Smearing bounds for a quantum plasma of three species

Point charges Z fill space on a rigid background of charge density −3/(4πr_s³), with Coulomb forces, in Hartree units. We bound the ground-state energy per particle, ε, at r_s = 0.04, 0.15, 2 and 3.

Species | Fixed share | Z | Mass | Statistics
A | 0.4 | 2 | 1 | Fermi, two flavours
B | 0.2 | 3 | 3 | Fermi, one flavour
C | 0.4 | 4 | 8 | Fermi, four flavours

Bounds are rounded outwards (lower ones down, upper ones up) unless marked "about", and each species' trial energy is rounded up. Gaps come from the printed numbers.

Following Lieb and Narnhofer, smear each charge over a radius R, with a share Q(y) of it within yR. By Newton's theorem that lowers the repulsion, and with the self-energies Z²α/R added the electrostatic energy is positive. Here α = (1 + ∫₀¹Q²/y² dy)/2. The background costs ZβR²/(2r_s³) more, with β = ∫₀¹y² dQ. The best R = r_s∛(Zα/β) bounds the potential energy by −cZ^(5/3)/r_s, where c = (3/2)∛(α²β).

(a) The density ∝ (1 − y²)/y has Q = 2y² − y⁴, so Q²/y² = 4y² − 4y⁴ + y⁶. Then 2α = 1 + 4/3 − 4/5 + 1/7 = 176/105, and β = 1 − 2/3 = 1/3. So ∛(α/β) = 1.360 and c ≤ 0.9246.

(b) The density ∝ y²(1 + y)(1 − y) has Q = (7/2)y⁵ − (5/2)y⁷, so Q²/y² = (49/4)y⁸ − (35/2)y¹⁰ + (25/4)y¹². Then 2α = 1 + 49/36 − 35/22 + 25/52 = 1610/1287, and β = 5/2 − 35/18 = 5/9. So ∛(α/β) = 1.040 and c ≤ 0.9019.

(c) The density ∝ y(1 − y⁶) has Q = (5/3)y⁴ − (2/3)y¹⁰, so Q²/y² = (25/9)y⁶ − (20/9)y¹² + (4/9)y¹⁸. Then 2α = 1 + 25/63 − 20/117 + 4/171 = 2160/1729, and β = 10/9 − 5/9 = 5/9. So ∛(α/β) = 1.040 and c ≤ 0.9011.

The uniform ball has α = β = 3/5 and c = 9/10, the best of these. Here ⟨Z^(5/3)⟩ = 0.4 × 3.1748 + 0.2 × 6.2403 + 0.4 × 10.079 = 6.5496, which one radius for all would raise to ∛(⟨Z²⟩²⟨Z⟩) = ∛(9.8² × 3) = 6.6048. Ideal Fermi seas bound the kinetic energy by (0.4 × 0.28838 + 0.2 × 0.096127 + 0.4 × 0.022709)/r_s² = 0.14366/r_s². From above, fermions take the best of a Fermi sea, a polarized one and a polarized determinant of Gaussians on a bcc lattice. The species are either mixed but independent, or apart in neutral domains, and the table has each one's energy per particle.

r_s | 0.04 | 0.15 | 2 | 3
ε ≥, uniform balls of one radius | −58.9 | −33.25 | −2.937 | −1.966
ε ≥, (a) | −61.7 | −33.99 | −2.992 | −2.003
ε ≥, (b) | −57.9 | −33.00 | −2.918 | −1.954
ε ≥, (c) | −57.8 | −32.97 | −2.916 | −1.952
ε ≥, uniform balls with R ∝ ∛Z | −57.6 | −32.92 | −2.912 | −1.949
A mixed | 156.9 (sea) | 6.58 (sea) | −0.530 (crystal) | −0.399 (crystal)
B mixed | 7.5 (sea) | −10.34 (crystal) | −1.397 (crystal) | −0.960 (crystal)
C mixed | −87.0 (crystal) | −35.46 (crystal) | −3.387 (crystal) | −2.292 (crystal)
ε ≤, mixed | 29.5 | −13.62 | −1.846 | −1.268
A apart | 398.7 (sea) | 21.24 (sea) | −0.678 (crystal) | −0.542 (crystal)
B apart | 85.7 (sea) | −11.52 (sea) | −2.263 (crystal) | −1.574 (crystal)
C apart | −93.4 (crystal) | −41.96 (crystal) | −4.139 (crystal) | −2.805 (crystal)
ε ≤, apart | 139.3 | −10.59 | −2.379 | −1.653
best gap/(0.9⟨Z^(5/3)⟩/r_s) | 59% | 49% | 18% | 15%

With each species in its own neutral domain, the kinetic bound becomes about 0.34846/r_s², so ε ≥ 70.4 at r_s = 0.04. That exceeds the upper bound, so there they don't separate in that way.